The magnetization curve of the spin-(½, 1) XX chain

Each cell n ∈ ℤ has spins aₙ and bₙ of lengths ½ and 1 (ħ = 1), and

H = H₀ − h Sᶻ_total, with H₀ = Σₙ [aˣₙbˣₙ + aʸₙbʸₙ + bˣₙaˣₙ₊₁ + bʸₙaʸₙ₊₁].

Bound M, the ground state's Sᶻ per cell, for h ≥ 0.

Bounds on energies, M and h are rounded outwards (lower ones down, upper ones up). Widths come from the printed bounds.

Let e(h) be the ground-state energy per cell. At h = 1, the translates of

K = 0.66 (aˣ₂bˣ₂ + aʸ₂bʸ₂) + 0.34 (aˣ₃bˣ₃ + aʸ₃bʸ₃) + 0.34 (bˣ₁aˣ₂ + bʸ₁aʸ₂) + 0.66 (bˣ₂aˣ₃ + bʸ₂aʸ₃) − 0.5 aᶻ₂ − 0.5 aᶻ₃ − 0.16 bᶻ₁ − 0.68 bᶻ₂ − 0.16 bᶻ₃

add up to H. The lowest sectors of K begin at −1.560 for total Sᶻ = 1 (22 states), −1.675 for 2 (13), −1.6783 for 3 (5) and −1.5 for 4 (1). So e(1) ≥ −1.679.

Below, L ≤ e comes in the same way from clusters of up to nine spins, with optimized weights. These are separate certificates, which are not printed, and L(1) = −1.6603 improves on the bound from K. A matrix-product state with ⟨H₀⟩ ≤ ε and magnetization m (both rounded safely) gives e ≤ U = ε − hm, rounded up. Reversing all spins shows that M ≥ 0 for h > 0. A ground state at h is a trial state at h′, so (h′ − h)M ≤ U(h) − L(h′), and the best h′ on each side gives the last column. A cluster certificate proves M = 1.5 for h > 1.415.

h | ε | m | U | L | proved M
0 | −1.1575 | 0 | −1.1575 | −1.171 | within ±0.19
0.2 | −1.1348 | 0.2296 | −1.1807 | −1.194 | 0.04 to 0.41
0.4 | −1.0723 | 0.4392 | −1.2479 | −1.261 | 0.26 to 0.58
0.6 | −1.0027 | 0.5777 | −1.3493 | −1.363 | 0.44 to 0.73
0.8 | −0.8798 | 0.7535 | −1.4826 | −1.494 | 0.59 to 0.89
1 | −0.725 | 0.9254 | −1.6504 | −1.6603 | 0.78 to 1.07
1.2 | −0.5194 | 1.1119 | −1.8536 | −1.8626 | 0.96 to 1.25
1.4 | −0.1275 | 1.4094 | −2.1006 | −2.1032 | 1.19 to 1.497
1.6 | 0 | 1.5 | −2.4 | −2.4 | 1.5

The trial magnetization rises at every step of this grid until it saturates.

At h = 0.8, the rows 0.6 and 1 give (−1.363 + 1.4826)/0.2 ≤ M ≤ (−1.4826 + 1.6603)/0.2. That interval depends on the cluster (a run of sites in the order a₁, b₁, a₂, …) as follows. The row b₁…b₃ beats the −1.679 of K on the same cluster, because K has simple weights in place of the optimal ones.

best of up to three clusters of each length, by the sum of both L | L(0.6) | L(1) | M(0.8) | width, as a part of saturation | time
a₁b₁a₂ | −1.462 | −1.781 | 0.10 to 1.492 | 93% | 0.02 s
a₁…b₂ | −1.419 | −1.708 | 0.31 to 1.13 | 55% | 0.05 s
b₁…b₃ | −1.388 | −1.677 | 0.47 to 0.98 | 34% | 0.04 s
a₁…b₃ | −1.379 | −1.676 | 0.51 to 0.97 | 31% | 0.07 s
b₁…b₄ | −1.371 | −1.671 | 0.55 to 0.95 | 27% | 0.2 s
a₁…b₄ | −1.366 | −1.664 | 0.58 to 0.91 | 22% | 0.6 s
first table (up to 9 spins) | −1.363 | −1.6603 | 0.59 to 0.89 | 20% | 2 s

The rounded table can't prove an exactly flat plateau, but it limits how wide one can be. A state of magnetization M has ⟨H₀⟩ ≥ L + hM for every row of the first table. To be a ground state it must lie at or below every trial energy, which is possible only between the fields listed here for chosen values of M.

M | ⟨H₀⟩ ≥ | lowest h | highest h
0 | −1.171 | 0 | (−1.1348 + 1.171)/0.2296 ≤ 0.16
1/2 | −1.061 | (−1.061 + 1.1348)/(0.5 − 0.2296) ≥ 0.27 | (−0.8798 + 1.061)/(0.7535 − 0.5) ≤ 0.72
1 | −0.6603 | (−0.6603 + 0.8798)/(1 − 0.7535) ≥ 0.89 | (−0.5194 + 0.6603)/(1.1119 − 1) ≤ 1.26